Bound states of a waveguide junction with three leads

· · A · ·
← B C D E
· F G · ↓
· · ↓ · ·

The lettered columns are 5, 5, 3 and 4 wide, and the rows, from the top, 5, 3 and 3 high. Each arrow continues its row or column to infinity. With hard walls, bound the eigenvalues λₙ of −∇² below the continuum.

Bounds are rounded outwards (lower ones down, upper ones up). Gaps and binding energies come from the printed numbers.

The leads are 3, 4 and 5 wide, so the continuum's edge is π²/25 = 0.3947842. Cutting off the leads and separating these pieces, with Neumann conditions on all sides that aren't entirely wall, can only lower any level that lies below the edge:

piece | size | hard on | levels/π²
A | 5×5 | left, right, top | too high: (1/5)² + (1/10)² = 1/20
BF | 5×6 | bottom, top | 0 + (1/6)² = 1/36; too high: (1/5)² + (1/6)² = 61/900
CG | 5×6 | no side | 0 + 0 = 0; 0 + (1/6)² = 1/36; too high: (1/5)² + 0 = 1/25
D | 3×3 | bottom, top | too high: 0 + (1/3)² = 1/9
E | 4×3 | right, top | too high: (1/8)² + (1/6)² = 25/576

With three values below 1/25, at most three levels lie there. Hard walls around BCFG (10×6, with 17/450) prove at least one.

Cut each lead off. A hard wall at the cut raises the levels. A Robin wall with the coefficient κ = √(t − ε), where t is that lead's threshold, can only lower any level that lies below the energy ε. With ε at the edge, finite elements (Lehmann–Goerisch from below, Ritz from above) bracket the count:

lead kept, in widths | Robin levels ≥ | hard levels ≤ | count | time
0 | 0.2390, 0.5013 | 0.3038, 0.5204 | 1 | 0.2 s
1/2 | 0.2638, 0.4730 | 0.2731, 0.5074 | 1 | 0.3 s
3/2 | 0.2680, 0.4201 | 0.2684, 0.4806 | 1 | 0.4 s

Putting ε at the level gives the lower bound below, and trial tails that decay at the rate κ give the upper one. Binding is the edge minus the upper bound.

n | widest lead's κ | lower | upper | binding/edge | gap/binding
1 | 0.3557 | 0.268161 | 0.268166 | 32.1% | 0.0039%

So exactly one level lies below the edge. The maps give the trial probabilities in percent (uncertified).

n = 1, with 5% in the leads:
 ·  6  ·  ·
11 36 <1 <1
11 31  ·  ·